Bound states of a network with twelve attractive vertices and two leads

The wires are AB, BC, EG, JK, JM, KL of length 1; AG, BE, CD, CF, DF, DH, EH, EL, GI, IJ of length 2. Half-infinite leads start at G and K. A continuous ψ has the energy ∫ψ′² + Σαψ(vertex)², with α = −2 at B, D, E, G, H, I, J and L; α = −1 at A, C, F and K; α = 0 at M. Count the levels λ = −κ² below the continuum, and bound them.

Bounds on λ and κ are rounded outwards (lower ones down, upper ones up), and for the supersolution κ coth κℓ is rounded down and κ/sinh κℓ up. Percentages and factors come from the printed bounds, and are rounded up.

For given vertex values, named after the vertices, the least energy is approached with ψ linear on the wires and nearly constant on the leads:

A²/2 + B²/2 + C² − D²/2 + E²/2 − H² − I² + J²/2 + K² − L²/2 + M² − 2AB − AG − 2BC − BE − CD − CF − DF − DH − 2EG − EH − EL − GI − IJ − 2JK − 2JM − 2KL
= (M − J)² + (1/2)(A − 2B − G)² − (H + D/2 + E/2)² − (I + G/2 + J/2)² − (1/4)(J − G + 4K)² + 5(K − G/5 − L/5)² − (7/10)(L + 5E/7 + 2G/7)² − (1/7)(G + 7B + 6E)² + (11/2)(B − 2C/11 + E)² + (3/4)(E + 4C/3 + D/3)² − (17/33)(C + 55D/34 + 33F/34)² + (69/68)(D + 7F/23)² + (9/23)F².

With six negative squares, there are exactly six negative levels.

Cutting every wire at its midpoint lowers all levels, and forcing ψ = 0 at a vertex's neighbours raises the lowest. Either way, each attractive vertex is left at the centre of a star, whose κ solves one equation.

vertex | cut star | pinned star
A | κ[tanh(κ/2) + tanh(κ)] = 1, κ ≤ 0.888 | unbound: Σ1/ℓ = 3/2 ≥ 1
B, J | κ[2 tanh(κ/2) + tanh(κ)] = 2, κ ≤ 1.107 | unbound: Σ1/ℓ = 5/2 ≥ 2
C | κ[tanh(κ/2) + 2 tanh(κ)] = 1, κ ≤ 0.67 | unbound: Σ1/ℓ = 2 ≥ 1
D | κ[3 tanh(κ)] = 2, κ ≤ 0.92 | κ[3 coth(2κ)] = 2, κ ≥ 0.517
E | κ[tanh(κ/2) + 3 tanh(κ)] = 2, κ ≤ 0.826 | unbound: Σ1/ℓ = 5/2 ≥ 2
F | κ[2 tanh(κ)] = 1, κ ≤ 0.772 | unbound: Σ1/ℓ = 1 ≥ 1
G | κ[1 + tanh(κ/2) + 2 tanh(κ)] = 2, κ ≤ 0.758 | unbound: Σ1/ℓ = 2 ≥ 2
H, I | κ[2 tanh(κ)] = 2, κ ≤ 1.2 | κ[2 coth(2κ)] = 2, κ ≥ 0.957
K | κ[1 + 2 tanh(κ/2)] = 1, κ ≤ 0.624 | unbound: Σ1/ℓ = 2 ≥ 1
L | κ[tanh(κ/2) + tanh(κ)] = 2, κ ≤ 1.362 | κ[coth(κ) + coth(2κ)] = 2, κ ≥ 0.742

So −1.86 ≤ λ₁ ≤ −0.915.

For given vertex values, the least energy plus κ²∫ψ² is a quadratic form. Its matrix Q has the diagonal α + κ×(leads) + Σκ coth κℓ and the off-diagonals −κ/sinh κℓ. At κ = 1.06, (κ coth κℓ, κ/sinh κℓ) is (1.349, 0.835) for ℓ = 1; (1.090, 0.259) for ℓ = 2. Rounded down and applied to (10, 11, 6, 13, 23, 5, 19, 52, 104, 53, 48, 105, 33), Q gives

A: 1.439×10 − 0.835×11 − 0.259×19 = 0.284
B: 1.788×11 − 0.835×(10 + 6) − 0.259×23 = 0.351
C: 2.529×6 − 0.835×11 − 0.259×(13 + 5) = 1.327
D: 1.270×13 − 0.259×(6 + 5 + 52) = 0.193
E: 2.619×23 − 0.259×(11 + 52 + 105) − 0.835×19 = 0.86
F: 1.180×5 − 0.259×(6 + 13) = 0.979
G: 2.589×19 − 0.259×(10 + 104) − 0.835×23 = 0.46
H: 0.180×52 − 0.259×(13 + 23) = 0.036
I: 0.180×104 − 0.259×(19 + 53) = 0.072
J: 1.788×53 − 0.259×104 − 0.835×(48 + 33) = 0.193
K: 2.758×48 − 0.835×(53 + 105) = 0.454
L: 0.439×105 − 0.259×23 − 0.835×48 = 0.058
M: 1.349×33 − 0.835×53 = 0.262

Such a positive vector with no negative row (a supersolution) makes Q positive semidefinite, so λ₁ ≥ −1.1236. In general Q has one negative pivot for each level below −κ². Take the pivots from A to M.

At κ = 1.058 they are 1.44, 1.30, 1.99, 1.23, 2.55, 1.08, 2.22, 0.089, 0.147, 1.33, 2.23, 0.070, 0.033, and at 1.057 the negative one is M's −0.030, so −1.1194 ≤ λ₁ ≤ −1.1172.
At κ = 1.016 they are 1.37, 1.17, 1.82, 1.11, 2.39, 0.975, 2.02, −0.0080, 0.095, 0.923, 1.88, 0.193, 0.127, and at 1.015 the negative ones are H's −0.010 and M's −0.21, so −1.0323 ≤ λ₂ ≤ −1.0302.
At κ = 0.972 they are 1.31, 1.04, 1.62, 0.988, 2.22, 0.861, 1.79, −0.119, −0.016, 6.75, 2.46, 0.0020, 1.09, and at 0.971 the negative ones are H's −0.12, I's −0.018 and L's −0.0016, so −0.9448 ≤ λ₃ ≤ −0.9428.
At κ = 0.824 they are 1.10, 0.595, 0.644, 0.494, 1.19, −0.113, 8.99, −0.037, 0.416, 1.06, 1.50, −0.569, 0.095, and at 0.823 the negative ones are F's −0.15, H's −0.054, L's −0.98 and M's −0.48, so −0.6790 ≤ λ₄ ≤ −0.6773.
At κ = 0.672 they are 0.916, 0.122, −5.41, 0.336, 1.70, 0.105, −2.00, 0.156, −1.41, 1.16, 1.22, −1.00, 0.013, and at 0.671 the negative ones are C's −5.6, G's −2.3, I's −1.7, L's −1.0 and M's −0.030, so −0.4516 ≤ λ₅ ≤ −0.4502.
At κ = 0.52 they are 0.757, −0.362, 3.95, −0.039, 1.62, 4.79, 0.800, −0.989, −0.817, 1.06, 0.836, −1.40, 0.00031, and at 0.519 the negative ones are B's −0.37, D's −0.041, H's −0.99, I's −0.82, L's −1.4 and M's −0.0040, so −0.2704 ≤ λ₆ ≤ −0.2693.

Against those upper bounds, κ² of the deepest cut stars overstates the binding energies by at most 67%, 40%, 53%, 81%, a factor of 2.8 and a factor of 3.2, and the supersolution, with κ set just above the numerical ground state's, overstates the first by at most 0.58%.

With R the inverse of the zero-energy form's matrix, changing one α by −1/Rᵥᵥ makes that form singular, and a level passes through zero.

vertex | α | Rᵥᵥ | the count becomes
A | −1 | 8/9 | 7 for α < −17/8 ≈ −2.13
B | −2 | 29/9 | 7 for α < −67/29 ≈ −2.31
C | −1 | 11/9 | 7 for α < −20/11 ≈ −1.82
D | −2 | 11/9 | 7 for α < −31/11 ≈ −2.82
E | −2 | 23/9 | 7 for α < −55/23 ≈ −2.39
F | −1 | 23/9 | 7 for α < −32/23 ≈ −1.39
G | −2 | 86/9 | 7 for α < −181/86 ≈ −2.10
H | −2 | 5/9 | 7 for α < −19/5
I | −2 | 16/3 | 7 for α < −35/16 ≈ −2.19
J | −2 | 26/9 | 7 for α < −61/26 ≈ −2.35
K | −1 | 2/9 | 7 for α < −11/2
L | −2 | 7/3 | 7 for α < −17/7 ≈ −2.43
M | 0 | 35/9 | 7 for α < −9/35 ≈ −0.257